Which of P, Q, G, T1 and T2 are needed: 9 electrons in 8 orbitals of the radical [NH]C1=CC1

The radical C₃H₄N (SMILES [NH]C1=CC1, with its heavy atoms numbered from the left). Bond lengths in Å: N–C2 1.25; C3–C4 1.47; C4–H7 1.09. We keep 9 electrons in 8 localized ROHF/6-31G* orbitals of the doublet, and freeze the other 20. Filled in the mean field: 1 = σ(C3–C4), 2 = σ(C4–H7), 3 = sp(N), 4 = π(N–C2). Half filled: 5 = p(C3). Empty: 6 = π*(N–C2), 7 = σ*(C3–C4), 8 = σ*(C4–H7).

H = Σ h_pq E_pq + ½ Σ (pq|rs)(E_pq E_rs − δ_qr E_ps), where E_pq = a_p†a_q + b_p†b_q, and a and b annihilate up and down electrons. Our bounds are for this finite model, defined by these rounded integrals, with h_pq = h_qp, (pq|rs) = (qp|rs) = (rs|pq) and all others zero. Repulsion integrals under 15 were replaced by their mean field. All energies are in millihartree.
h11 = −3454, h22 = −3154, h33 = −3090, h44 = −3032, h55 = −2722, h66 = −2720, h77 = −2576, h88 = −2247, h12 = −121, h13 = −7, h14 = −15, h15 = 39, h17 = 99, h18 = −40, h23 = −8, h24 = 30, h25 = 20, h26 = 22, h27 = 83, h28 = −289, h34 = −1, h35 = −15, h36 = −16, h45 = 12, h46 = −45, h48 = 32, h56 = 131, h57 = −49, h58 = 49, h67 = 1, h68 = −44, h78 = 32
(11|11) = 676, (11|22) = 398, (11|33) = 185, (11|44) = 247, (11|55) = 428, (11|66) = 302, (11|77) = 618, (11|88) = 402, (22|22) = 686, (22|33) = 160, (22|44) = 204, (22|55) = 262, (22|66) = 228, (22|77) = 414, (22|88) = 636, (33|33) = 731, (33|44) = 470, (33|55) = 236, (33|66) = 438, (33|77) = 188, (33|88) = 160, (44|44) = 495, (44|55) = 284, (44|66) = 482, (44|77) = 249, (44|88) = 204, (55|55) = 471, (55|66) = 330, (55|77) = 432, (55|88) = 262, (66|66) = 516, (66|77) = 303, (66|88) = 229, (77|77) = 617, (77|88) = 420, (88|88) = 641
(12|12) = 17, (15|15) = 28, (17|17) = 146, (18|18) = 15, (27|27) = 22, (28|28) = 153, (34|34) = 33, (36|36) = 33, (45|45) = 40, (46|46) = 128, (56|56) = 52, (57|57) = 24, (78|78) = 22
(11|12) = 17, (11|25) = −20, (11|26) = −15, (11|27) = −34, (11|28) = 89, (11|45) = 57, (11|46) = −44, (11|56) = 64, (11|57) = 16, (22|12) = 19, (22|15) = −29, (22|17) = −94, (22|18) = 20, (22|25) = 46, (22|26) = −21, (22|45) = 26, (22|46) = −34, (22|48) = −16, (22|57) = 17, (22|58) = −24, (33|28) = 16, (33|35) = 21, (33|36) = 16, (33|45) = −89, (33|46) = 125, (33|56) = −88, (44|26) = 15, (44|28) = 24, (44|45) = −53, (44|46) = 20, (44|56) = −66, (55|15) = 19, (55|17) = 82, (55|25) = −26, (55|27) = −16, (55|28) = 32, (55|45) = 51, (55|46) = −21, (55|56) = 69, (55|58) = 28, (66|17) = 19, (66|26) = 15, (66|28) = 31, (66|45) = −25, (66|46) = −26, (66|56) = −48, (77|26) = −15, (77|27) = −25, (77|28) = 98, (77|45) = 58, (77|46) = −43, (77|56) = 65, (77|58) = 15, (88|15) = −25, (88|17) = −98, (88|25) = 41, (88|26) = −18, (88|45) = 27, (88|46) = −35, (88|48) = −17, (88|57) = 17, (88|58) = −26
(12|27) = −16, (12|78) = −15, (15|17) = 18, (15|57) = 18, (17|25) = −15, (17|28) = −40, (17|45) = 15, (17|56) = 33, (17|58) = 15, (18|78) = −16, (27|78) = 17, (28|58) = 19, (34|36) = 30, (45|46) = −48, (45|56) = 36, (46|56) = −23

We want the energy E of the lowest doublet to within 1. In which order should the standard conditions be added, and which make others redundant? The variational 2-RDM (two-electron reduced density matrix) lower bound, or bootstrap, is a semidefinite program. Its unknowns are the one- and two-body moments (expectation values), and it minimizes ⟨H⟩ under conditions that the true state meets. The moments that it finds, the minimizer, need not be those of any state. They can be taken real, and averaged over spin rotations. For an open shell, averaging over rotations makes the program smaller but the bound weaker. They obey the sum rules ⟨N⟩ = 9, ⟨E_pq N⟩ = 9⟨E_pq⟩ and ⟨S²⟩ = ¾. The usual conditions are ⟨O†O⟩ ≥ 0 for every O that removes two electrons (the P condition), adds two (Q) or moves one (G), and each splits into a singlet and a triplet block by the spin of O. We start with G alone. We leave aside doublet T2, which is by far the largest block. At each step we try several further conditions, and keep the cheapest that meets the target, or else the cheapest that gains at least half as much as the best.

For orbital 1, say, α1 = a1†a1, β1 = b1†b1, α1′ = 1 − α1, n1 = E11, m1 = 2 − n1, q1 = n1 − 1, S1 is its spin, and z1, s1 and d1 project on zero, single and double occupation. A configuration lists the number of electrons in each orbital. The upper bound comes from a trial state, here the lowest doublet eigenvector, at −16747.473. Its main configurations, with their weights rounded down, are 22221000 92.9%, 22201200 2.0%, 22211100 1.8%, 20221002 0.66%, 22212000 0.65%, 02221020 0.59%. Numbers are computed in floating point unless they are called proved. Proved bounds are rounded outwards. Unproved energies and gains can be off by 1 in their last digit, as we round them so that they add up. Working uses the printed numbers, an expectation value given without working uses the unrounded moments, and a 0 may be a small number rounded.

Step 1. G alone gives −16772.154, which leaves a gap of 24.681. We show a few of the moments, rounded, in units of 10⁻³. We mostly pick ones that differ a lot from the trial state's, or that a test below depends on.
moment | meaning | trial state | minimizer
s5 | p(C3) singly occupied | 985 | 910
z3 | sp(N) empty | 1 | −24
m1n7 | holes in σ(C3–C4) times electrons in σ*(C3–C4) | 29 | 45
S5·S6 | spin correlation of p(C3) and π*(N–C2) | −12 | −51
E65 | an electron from p(C3) to π*(N–C2) | −46 | −118
E81² | a pair from σ(C3–C4) to σ*(C4–H7) | −11 | −171
E82² | a pair from σ(C4–H7) to σ*(C4–H7) | −168 | −201
Against the trial state, the minimizer changes the terms of H that move no electrons by +42.69. Among the others, it saves most on moving an electron from p(C3) to π*(N–C2) (−15.28), then a pair from π(N–C2) to π*(N–C2) (−7.70), then a pair from p(C3) to π*(N–C2) (−7.32).

To find the numbered tests, we scan thousands of simple inequalities at the minimizer, and pick a few that it breaks, favouring short ones with a large estimated gain.

(1) This tests the amplitude for moving a pair from σ(C4–H7) to σ*(C4–H7) with the P operators u = a8b8, v = a1b1 and w = a2b2.
⟨u†u⟩ = ⟨α8β8⟩ = ⟨d8⟩ = 10
⟨v†v⟩ = ⟨α1β1⟩ = ⟨1 − m1 + z1⟩ = 1000 − 30 + 10 = 980
⟨w†w⟩ = ⟨α2β2⟩ = ⟨1 − m2 + z2⟩ = 1000 − 28 + 11 = 983
⟨u†v⟩ = ⟨a8†b8†b1a1⟩ = ⟨½ E81²⟩ = ½(−171) = −85.5
⟨u†w⟩ = ⟨a8†b8†b2a2⟩ = ⟨½ E82²⟩ = ½(−201) = −100.5
⟨v†w⟩ = ⟨a2†b2†b1a1⟩ = ⟨½ E21²⟩ = ½(3) = 1.5
For O = 14u + v + w, ⟨O†O⟩ = 196(10) + 980 + 983 + 28(−85.5) + 28(−100.5) + 2(1.5) = −1282, which is impossible. The trial state gives 935.

(2) X = m1 + m3 − n7, or 4 less the electrons in σ(C3–C4), sp(N) and σ*(C3–C4), takes integer values, so X² ≥ X.
⟨X⟩ = ⟨m1 + m3 − n7⟩ = 30 + 53 − 22 = 61
⟨X²⟩ = ⟨m1 + m3 + n7 + 2 z1 + 2 z3 + 2 d7 + 2 m1m3 − 2 m1n7 − 2 m3n7⟩ = 30 + 53 + 22 + 2(10) + 2(−24) + 2(10) + 2(3) − 2(45) − 2(2) = 9
⟨½X(X − 1)⟩ = ½(9) − ½(61) = −26, which is impossible. The trial state gives 0.9.

Erdahl's T1 condition is ⟨O†O + OO†⟩ ≥ 0 for any sum O of products of three annihilators. The three-body terms cancel. T2 is like T1, but for products of a creator followed by two annihilators. Doublet or quartet limits O to that spin.
A condition's cost is its number of Lagrange multipliers: one for an equation or inequality, and r(r + 1)/2 for each spin block with r rows, which makes 6304 for P, Q and G. Its least eigenvalue is that of its matrix at the current minimizer, in the moments' units, with a row for each distinct product of operators. Its gain is the rise in the bound when we add it and solve again.
condition | cost | least eigenvalue | gain
singlet P | 666 | −83 | 7.893
triplet P | 406 | −4.2 | 0.646
singlet Q | 666 | −130 | 13.247
triplet Q | 406 | −6.8 | 0.361
doublet T1 | 14196 | −127 | 19.884
quartet T1 | 1596 | −27 | 4.270
quartet T2 | 25200 | −41 | 12.787
We keep singlet Q, and the gap falls to 11.434.

Step 2. The unit is now 10⁻⁴.
moment | meaning | trial state | minimizer
s5 | p(C3) singly occupied | 9849 | 9630
m4n6 | holes in π(N–C2) times electrons in π*(N–C2) | 1155 | 1280
q5n6 | excess electrons in p(C3) times electrons in π*(N–C2) | 30 | −107
S5·S6 | spin correlation of p(C3) and π*(N–C2) | −117 | −228
E65² | a pair from p(C3) to π*(N–C2) | 39 | −1144

(3) An odd number of electrons in π(N–C2), p(C3) and π*(N–C2) leaves a net spin. With Y = m4 − q5 − n6 and T = S4 − S5 − S6, Y + 2Tz is odd, so its square is at least 1, and averaging over rotations gives 3Y² + 4T² ≥ 3.
⟨Y²⟩ = ⟨1 + m4 + n6 + 2 z4 − s5 + 2 d6 − 2 m4q5 − 2 m4n6 + 2 q5n6⟩ = 10000 + 839 + 752 + 2(315) − 9630 + 2(299) − 2(162) − 2(1280) + 2(−107) = 91
⟨T²⟩ = ⟨¾ s4 + ¾ s5 + ¾ s6 − 2 S4·S5 − 2 S4·S6 + 2 S5·S6⟩ = ¾(209) + ¾(9630) + ¾(154) − 2(11) − 2(26) + 2(−228) ≈ 6965
⟨3Y² + 4T² − 3⟩ = 3(91) + 4(6965) − 30000 = −1867, which is impossible. The trial state gives 480.

(4) This tests the amplitude for moving a pair from p(C3) to π*(N–C2) with the T1 operators u = a4a5b5 and v = a4a6b6, writing (u,v) for ⟨u†v + vu†⟩.
(u,u) = ⟨α4α5β5 + α4′α5′β5′⟩ = ⟨½ + ½ q5 − ½ s5 − ½ m4q5⟩ = 5000 + ½(197) − ½(9630) − ½(162) = 202.5
(v,v) = ⟨α4α6β6 + α4′α6′β6′⟩ = ⟨½ m4 + d6 − ½ m4n6⟩ = ½(839) + 299 − ½(1280) = 78.5
(u,v) = ⟨a6†b6†b5a5⟩ = ⟨½ E65²⟩ = ½(−1144) = −572
For O = u + v, (O,O) = 202.5 + 78.5 + 2(−572) = −863, which is impossible. The trial state gives 128.

condition | cost | least eigenvalue | gain
singlet P | 666 | −565 | 4.337
triplet P | 406 | −19 | 0.309
triplet Q | 406 | −6.0 | 0.036
doublet T1 | 14196 | −569 | 8.591
quartet T1 | 1596 | −59 | 1.652
quartet T2 | 25200 | −127 | 5.190
We keep singlet P, and the gap falls to 7.097.

Step 3.
moment | meaning | trial state | minimizer
d6 | π*(N–C2) doubly occupied | 223 | 314
q5 | excess electrons in p(C3) | 108 | 223
m1n6 | holes in σ(C3–C4) times electrons in π*(N–C2) | 20 | 246
m4n6 | holes in π(N–C2) times electrons in π*(N–C2) | 1155 | 1294
E64² | a pair from π(N–C2) to π*(N–C2) | −2825 | −3065

(5) An odd number of electrons in p(C3) leaves a net spin. With Y = q5 and T = S5 + 2 S6, Y + 2Tz is odd, so 3Y² + 4T² ≥ 3.
⟨Y²⟩ = ⟨1 − s5⟩ = 10000 − 9740 = 260
⟨T²⟩ = ⟨¾ s5 + 3 s6 + 4 S5·S6⟩ = ¾(9740) + 3(122) + 4(−169) = 6995
⟨3Y² + 4T² − 3⟩ = 3(260) + 4(6995) − 30000 = −1240, which is impossible. The trial state gives 1188.

(6) This tests the spins and occupations of π(N–C2), p(C3) and π*(N–C2) with the T1 operators u = b4a5a6 and v = a4b5a6.
(u,u) = ⟨β4α5α6 + β4′α5′α6′⟩ = ⟨¼ m4 + ¼ n6 − ¼ m4q5 − ¼ m4n6 + ¼ q5n6 − ⅓ S4·S5 − ⅓ S4·S6 + ⅓ S5·S6⟩ = ¼(855) + ¼(751) − ¼(185) − ¼(1294) + ¼(−21) − ⅓(−33) − ⅓(37) + ⅓(−169) ≈ −31, which is already impossible
(v,v) = ⟨α4β5α6 + α4′β5′α6′⟩ = ⟨¼ m4 + ¼ n6 − ¼ m4q5 − ¼ m4n6 + ¼ q5n6 − ⅓ S4·S5 + ⅓ S4·S6 − ⅓ S5·S6⟩ = ¼(855) + ¼(751) − ¼(185) − ¼(1294) + ¼(−21) − ⅓(−33) + ⅓(37) − ⅓(−169) ≈ 106
(u,v) = ⟨−a4†b5†b4a5⟩ = ⟨⅔ S4·S5⟩ = ⅔(−33) = −22
For O = 4u + v, (O,O) = 16(−31) + 106 + 8(−22) = −566, which is impossible. The trial state gives 86.

condition | cost | least eigenvalue | gain
triplet P | 406 | −27 | 0.475
triplet Q | 406 | −13 | 0.183
doublet T1 | 14196 | −86 | 4.501
quartet T1 | 1596 | −42 | 0.885
quartet T2 | 25200 | −105 | 3.551
The last addition has raised the gain of triplet P from 0.309 to 0.475. We keep doublet T1, and the gap falls to 2.596.

Step 4. The unit is now 10⁻⁵.
moment | meaning | trial state | minimizer
m4n8 | holes in π(N–C2) times electrons in σ*(C4–H7) | 155 | 918
n6n8 | electrons in π*(N–C2) times electrons in σ*(C4–H7) | 122 | 892
q5n7 | excess electrons in p(C3) times electrons in σ*(C3–C4) | −29 | 311
E64² | a pair from π(N–C2) to π*(N–C2) | −28248 | −29128
E54m3 | an electron from π(N–C2) to p(C3), times holes in sp(N) | −3 | −229
Against the trial state, the minimizer changes the terms of H that move no electrons by +5.46. Among the others, it saves most on moving a pair from π(N–C2) to π*(N–C2) (−1.13), then an electron from p(C3) to π*(N–C2) (−0.82), then an electron from σ(C3–C4) to σ*(C3–C4) (−0.80).

(7) X = α1′ + β5 − α7 takes integer values, so X(X − 1) ≥ 0.
⟨½X(X − 1)⟩ = ⟨α7 + α1′β5 − α1′α7 − β5α7⟩ = 920 + 494 − 877 − 570 = −33, which is impossible. The trial state gives 21.5.

(8) This tests the amplitude for moving an electron from π(N–C2) to p(C3) with the Q operators u = a3†b4†, v = a3†b5† and w = a3†b6†.
⟨u†u⟩ = ⟨α3′β4′⟩ = ⟨¼ m3m4 − ⅓ S3·S4⟩ = ¼(34) − ⅓(−6) = 10.5
⟨v†v⟩ = ⟨α3′β5′⟩ = ⟨¼ m3 − ¼ m3q5 − ⅓ S3·S5⟩ = ¼(371) − ¼(273) − ⅓(9) = 21.5
⟨w†w⟩ = ⟨α3′β6′⟩ = ⟨½ m3 − ¼ m3n6 − ⅓ S3·S6⟩ = ½(371) − ¼(463) − ⅓(7) ≈ 67
⟨u†v⟩ = ⟨−b5†b4α3′⟩ = ⟨−⅓ E54m3 + ⅙ E53E34⟩ = −⅓(−229) + ⅙(−219) ≈ 40
⟨u†w⟩ = ⟨−b6†b4α3′⟩ = ⟨−⅓ E64m3 + ⅙ E63E34⟩ = −⅓(99) + ⅙(49) ≈ −24.8
⟨v†w⟩ = ⟨−b6†b5α3′⟩ = ⟨−⅓ E65m3 + ⅙ E63E35⟩ = −⅓(−78) + ⅙(−65) ≈ 15.2
For O = 4u − 3v + 2w, ⟨O†O⟩ = 16(10.5) + 9(21.5) + 4(67) − 24(40) + 16(−24.8) − 12(15.2) ≈ −910, which is impossible. The trial state gives 179.

condition | cost | least eigenvalue | gain
triplet P | 406 | 14 | 0.000
triplet Q | 406 | −73 | 0.183
quartet T1 | 1596 | −121 | 0.344
quartet T2 | 25200 | −136 | 0.646
The last addition has cut the gain of triplet P from 0.475 to 0.000. We keep quartet T1, and the gap falls to 2.252.

Step 5. The unit is now 10⁻⁴.
moment | meaning | trial state | minimizer
m2m4 | holes in σ(C4–H7) times holes in π(N–C2) | 13 | 65
m4n6 | holes in π(N–C2) times electrons in π*(N–C2) | 1155 | 1184
m4n8 | holes in π(N–C2) times electrons in σ*(C4–H7) | 15 | 75
E64² | a pair from π(N–C2) to π*(N–C2) | −2825 | −2884
E54m3 | an electron from π(N–C2) to p(C3), times holes in sp(N) | 0 | −17

(9) X = α5 + α6 − α3′ − α4′ takes integer values, so X(X − 1) ≥ 0.
⟨½X(X − 1)⟩ = ⟨α3′ + α4′ + α3′α4′ − α3′α5 − α3′α6 − α4′α5 − α4′α6 + α5α6⟩ = 15 + 407 + 1 − 14 − 11 − 272 − 282 + 149 = −7, which is impossible. The trial state gives 0.8.

(10) This tests the amplitude for moving an electron from π(N–C2) to p(C3) with the Q operators u = b3†b4†, v = b3†b5† and w = b3†b6†.
⟨u†u⟩ = ⟨β3′β4′⟩ = ⟨¼ m3m4 + ⅓ S3·S4⟩ = ¼(3) + ⅓(0) = 0.75
⟨v†v⟩ = ⟨β3′β5′⟩ = ⟨¼ m3 − ¼ m3q5 + ⅓ S3·S5⟩ = ¼(31) − ¼(24) + ⅓(0) = 1.75
⟨w†w⟩ = ⟨β3′β6′⟩ = ⟨½ m3 − ¼ m3n6 + ⅓ S3·S6⟩ = ½(31) − ¼(43) + ⅓(0) = 4.75
⟨u†v⟩ = ⟨−b5†b4β3′⟩ = ⟨−⅙ E54m3 − ⅙ E53E34⟩ = −⅙(−17) − ⅙(−17) ≈ 5.7
⟨u†w⟩ = ⟨−b6†b4β3′⟩ = ⟨−⅙ E64m3 − ⅙ E63E34⟩ = −⅙(8) − ⅙(4) = −2
⟨v†w⟩ = ⟨−b6†b5β3′⟩ = ⟨−⅙ E65m3 − ⅙ E63E35⟩ = −⅙(−9) − ⅙(−7) ≈ 2.7
For O = 2u − 2v + w, ⟨O†O⟩ = 4(0.75) + 4(1.75) + 4.75 − 8(5.7) + 4(−2) − 4(2.7) ≈ −50, which is impossible. The trial state gives 8.4.

condition | cost | least eigenvalue | gain
triplet P | 406 | 1.3 | 0.000
triplet Q | 406 | −6.9 | 0.188
quartet T2 | 25200 | −17 | 0.415
We keep quartet T2, and the gap falls to 1.837.

We stop here, at our limit of five steps.

The bound falls short of the target.

T2′ extends T2 by letting each of its two squares add its own single annihilators, on any of the same orbitals, to O.
We are left with singlet G, triplet G, singlet Q, singlet P, doublet T1, quartet T1 and quartet T2, which cost 46484 and leave 1.837. For comparison, P, Q and G leave 6.503, and all nine blocks leave 1.670. Adding all of T2′ to those, at a cost of 164856, would leave 0.192.

For the member of the multiplet with Sz = S, which S₊ annihilates, instead of the average over rotations, P, Q and G alone would cost 18200 and leave an energy gap of 2.865.

For the conditions that we kept, the Lagrange multipliers write H as a constant plus terms with nonnegative expectation values (a sum-of-squares certificate, too long to print). Rounding them and the trial state, checking in exact arithmetic and rounding the result outwards proves −16749.310 ≤ E ≤ −16747.473.
Evaluating the certificate in the trial state shows where the remaining gap is, rounded so as to add up: 0.661 in singlet G, 0.082 in triplet G, 0.104 in singlet Q, 0.074 in singlet P, 0.519 in doublet T1, 0.136 in quartet T1 and 0.261 in quartet T2.